An organic radical with 17 nuclei, in a field

An electron spin 1/2 has H = 200 Sᶻ + Σ A S·I (model values, MHz) with 4 × ¹⁴N (I = 1, A = 40), 2 × ¹³C (I = 1/2, A = 30), 3 × ¹³C (I = 1/2, A = 10), 2 × ¹H (I = 1/2, A = 8), 2 × ¹⁹F (I = 1/2, A = −2) and 4 × ¹H (I = 1/2, A = −50). Bound the lowest energy E at M = Sᶻ + Σ Iᶻ = −8, 0 and 8.

Bounds are rounded outwards (lower ones down, upper ones up), and the pieces' minima and the coefficients in Hψ/ψ are rounded down. Gains and percentages come from the printed bounds.

A star of bonds has no sign problem, so by Perron–Frobenius each group's total spin K is maximal in the lowest state, K = (4, 1, 3/2, 1, 1, 2). Give each a piece A S·K + βSᶻ − μm, with m = Sᶻ + Kᶻ. These sum to H − μM if Σβ = 200 + 5μ, and then E ≥ μM + the sum of their minima. Their lower Breit–Rabi levels are −A/4 − μm − ½√(A²(K+½)² + 2Aβm + β²), or AK/2 ± β/2 − μm in the stretched states m = ±(K+½). With μ = 0, β = (87, 70, 25, 18, 0, 0) gives E ≥ −136.816 − 55.000 − 22.026 − 14.370 − 1.000 − 50.000 = −279.212 at every M.

Barta's bound is E ≥ min Hψ/ψ for any ψ > 0, with the off-diagonal elements made negative. View a group as 2K qubits with n up, and take ψ = Π zⁿ. To the diagonal energy, flip-flops add −Σ|A|z(2K − n)/2 with the electron up, and −Σ|A|n/(2z) with it down.

M = −8. The basis state Sᶻ = −1/2, Kᶻ = (−1, −1, −3/2, −1, −1, −2) gives E ≤ −(200 − 40×1 − 30×1 − 10×3/2 − 8×1 + 2×1 + 50×2)/2 = −104.5. With μ = −24 the minima are:
  A = 40, β = 169, at m = −5/2: −10 − 60 − ½√(180² − 33800 + 169²) ≥ −152.403
  A = 30, β = 29, at m = −1/2: −7.5 − 12 − ½√(45² − 870 + 29²) ≥ −41.839
  A = 10, β = −5, at m = −2 (stretched): 7.5 + 2.5 − 48 ≥ −38.000
  A = 8, β = −14, at m = −3/2 (stretched): 4 + 7 − 36 ≥ −25.000
  A = −2, β = −26, at m = −1/2: 0.5 − 12 − ½√(3² − 52 + 26²) ≥ −24.080
  A = −50, β = −73, at m = −3/2: 12.5 − 36 − ½√(125² − 10950 + 73²) ≥ −73.510
So E ≥ −152.403 − 41.839 − 38.000 − 25.000 − 24.080 − 73.510 + 192 = −162.832. With z = (0.838, 0.52, 0.129, 0.1, 0.0223, 0.363), Hψ/ψ is at least:
  electron up, Σn = 2: −144.26 + 36.76n₁ + 22.8n₂ + 5.645n₃ + 4.4n₄ − 0.978n₅ − 15.925n₆, least at (0, 0, 0, 0, 0, 2): −176.11
  electron down, Σn = 3: −44.5 − 43.867n₁ − 43.847n₂ − 43.76n₃ − 44n₄ − 43.844n₅ − 43.871n₆, least at (0, 0, 0, 2, 0, 1): −176.371
So E ≥ −176.371 by Barta. Diagonalizing 74 states certifies [−151.061, −151.060], with ⟨Kᶻ⟩ ≈ (−1.79, −0.72, −1.47, −0.99, −1.00, −1.75).

M = 0. The basis state Sᶻ = −1/2, Kᶻ = (4, 1, −1/2, −1, −1, −2) gives E ≤ −(200 + 40×4 + 30×1 − 10×1/2 − 8×1 + 2×1 + 50×2)/2 = −239.5. With μ = −7.2 the minima are:
  A = 40, β = 89.5, at m = 5/2: −10 + 18 − ½√(180² + 17900 + 89.5²) ≥ −112.738
  A = 30, β = 61.1, at m = 1/2: −7.5 + 3.6 − ½√(45² + 1833 + 61.1²) ≥ −47.464
  A = 10, β = 41.1, at m = −1: −2.5 − 7.2 − ½√(20² − 822 + 41.1²) ≥ −27.499
  A = 8, β = 10.8, at m = −3/2 (stretched): 4 − 5.4 − 10.8 ≥ −12.200
  A = −2, β = −8.9, at m = −3/2 (stretched): −1 + 4.45 − 10.8 ≥ −7.350
  A = −50, β = −29.6, at m = −3/2: 12.5 − 10.8 − ½√(125² − 4440 + 29.6²) ≥ −53.212
So E ≥ −112.738 − 47.464 − 27.499 − 12.200 − 7.350 − 53.212 = −260.463. With z = (1.6, 1.6, 1.6, 1, 1, 1), Hψ/ψ is at least:
  electron up, Σn = 10: −393.5 + 52n₁ + 39n₂ + 13n₃ + 8n₄, least at (0, 0, 2, 2, 2, 4): −351.5
  electron down, Σn = 11: −44.5 − 32.5n₁ − 24.375n₂ − 8.125n₃ − 8n₄, least at (8, 2, 1, 0, 0, 0): −361.375
So E ≥ −361.375 by Barta. Diagonalizing 1026 states certifies [−249.417, −249.416], with ⟨Kᶻ⟩ ≈ (3.86, 0.96, −0.49, −0.92, −1.00, −1.94).

M = 8. The basis state Sᶻ = −1/2, Kᶻ = (4, 1, 3/2, 1, 1, 0) gives E ≤ −(200 + 40×4 + 30×1 + 10×3/2 + 8×1 − 2×1)/2 = −205.5. With μ = 20 the minima are:
  A = 40, β = 34, at m = 7/2: −10 − 70 − ½√(180² + 9520 + 34²) ≥ −183.774
  A = 30, β = 50, at m = 1/2: −7.5 − 10 − ½√(45² + 1500 + 50²) ≥ −56.311
  A = 10, β = 16, at m = 1: −2.5 − 20 − ½√(20² + 320 + 16²) ≥ −38.121
  A = 8, β = 13, at m = 1/2: −2 − 10 − ½√(12² + 104 + 13²) ≥ −22.211
  A = −2, β = 22, at m = 1/2: 0.5 − 10 − ½√(3² − 44 + 22²) ≥ −20.095
  A = −50, β = 165, at m = −1/2: 12.5 + 10 − ½√(125² + 8250 + 165²) ≥ −90.527
So E ≥ −183.774 − 56.311 − 38.121 − 22.211 − 20.095 − 90.527 + 160 = −251.039. With z = (5.69, 7.92, 25.8, 32.5, 135, 6.35), Hψ/ψ is at least:
  electron up, Σn = 18: −2655.5 + 133.8n₁ + 133.8n₂ + 134n₃ + 134n₄ + 134n₅ + 133.75n₆, least at (8, 2, 3, 1, 0, 4): −246.5
  electron down, Σn = 19: −44.5 − 23.515n₁ − 16.894n₂ − 5.194n₃ − 4.124n₄ + 0.992n₅ + 21.062n₆, least at (8, 2, 3, 2, 2, 2): −246.13
So E ≥ −246.5 by Barta. Diagonalizing 74 states certifies [−225.286, −225.285], with ⟨Kᶻ⟩ ≈ (3.91, 0.99, 1.50, 1.00, 1.00, 0.05).

Each bound's distance from the upper end of E's enclosure, relative to that end's gain below the basis state. The last two bounds optimize a log ψ that is quadratic in the n's:
M | gain | pieces | Barta | quadratic, lower | quadratic, upper
−8 | 46.56 | 25% | 54% | −151.22 (0.34%) | −151.060 (<0.01%)
0 | 9.916 | 111% | 1129% | −254.29 (49%) | −249.351 (0.66%)
8 | 19.785 | 130% | 107% | −227.32 (10%) | −225.243 (0.21%)